Thermal correlation of the spin-½ XXZ model on the kagome lattice at T = 10

The infinite kagome lattice has sites A, B and C in each cell (x,y). The bonds are A–B, A–B(−1,0), A–C, A–C(0,−1), B–C, B–C(1,−1) and their translates, where a bare letter means cell 0. Each site has Pauli matrices X, Y, Z, and H is the sum of XᵢXⱼ + YᵢYⱼ + (1/2) ZᵢZⱼ over bonds. Bound ⟨X₁X₂⟩, where spin 1 is on A and spin 2 is on B, in any equilibrium state at temperature T = 10 that has all of H's symmetries.

Bounds are rounded outwards (lower ones down, upper ones up), and the gaps between them come from the printed numbers.

In equilibrium no local operator a can lower the free energy, which gives the energy–entropy balance ⟨a†[H,a]⟩/T ≥ ⟨a†a⟩ ln(⟨a†a⟩/⟨aa†⟩). The right side is convex, and so at least its tangent (1 + t)⟨a†a⟩ − c⟨aa†⟩ whenever c ≥ eᵗ.

Number the nearby sites 3 = B(−1,0), 4 = C, 5 = C(0,−1), 6 = A(1,0), 7 = C(1,−1). Then [H, X₁] = −2iZ₁Y₂ + iY₁Z₂ − 2iZ₁Y₃ + iY₁Z₃ − 2iZ₁Y₄ + iY₁Z₄ − 2iZ₁Y₅ + iY₁Z₅ and [H, Z₁] = −2iY₁X₂ + 2iX₁Y₂ − 2iY₁X₃ + 2iX₁Y₃ − 2iY₁X₄ + 2iX₁Y₄ − 2iY₁X₅ + 2iX₁Y₅, and so on. Symmetry, with complex conjugation, reduces the averages needed below to m₁ = ⟨X₁X₂⟩. Each inequality is scaled to whole numbers.

For a lower bound:
The positive operator (1 + X₂X₄)(1 + X₁X₄) gives 1 + 3m₁ ≥ 0.
So m₁ ≥ −1/3.

For an upper bound:
a = Z₂ has ⟨a†a⟩ = 1, ⟨aa†⟩ = 1 and ⟨a†[H,a]⟩ = −16m₁, and with t = 0, c = 1 gives −m₁ ≥ 0.
So m₁ ≤ 0.

Imposing this for every a on k connected sites, at 12 equally spaced t up to ±0.6875, with stationarity and positive density matrices on k + 1 sites, is a semidefinite program. Gaps are relative to the size of a 14-site cluster's uncertified −0.092.
k | shapes of k sites | unknown averages | m₁ ≥ | m₁ ≤ | gap | time
1 | 1 | 2 | −1.000 | 0.002 | 1089% | 0.09 s
2 | 1 | 6 | −0.216 | −0.045 | 186% | 0.1 s
3 | 3 | 52 | −0.128 | −0.068 | 65% | 2 s

At k = 3, the range is [−0.334, 0.643] without the balance inequalities, [−0.284, −0.068] with only the negative t, [−0.128, −0.060] with only the positive t, and [−0.132, −0.067] with four t up to ±0.5625. Leaving out stationarity changes neither end by as much as 0.001. At other temperatures, with the t spaced to suit, it is [−0.027, −0.022] at T = 40, [−0.057, −0.041] at T = 20, [−0.258, −0.096] at T = 5 and [−0.328, −0.118] at T = 5/2.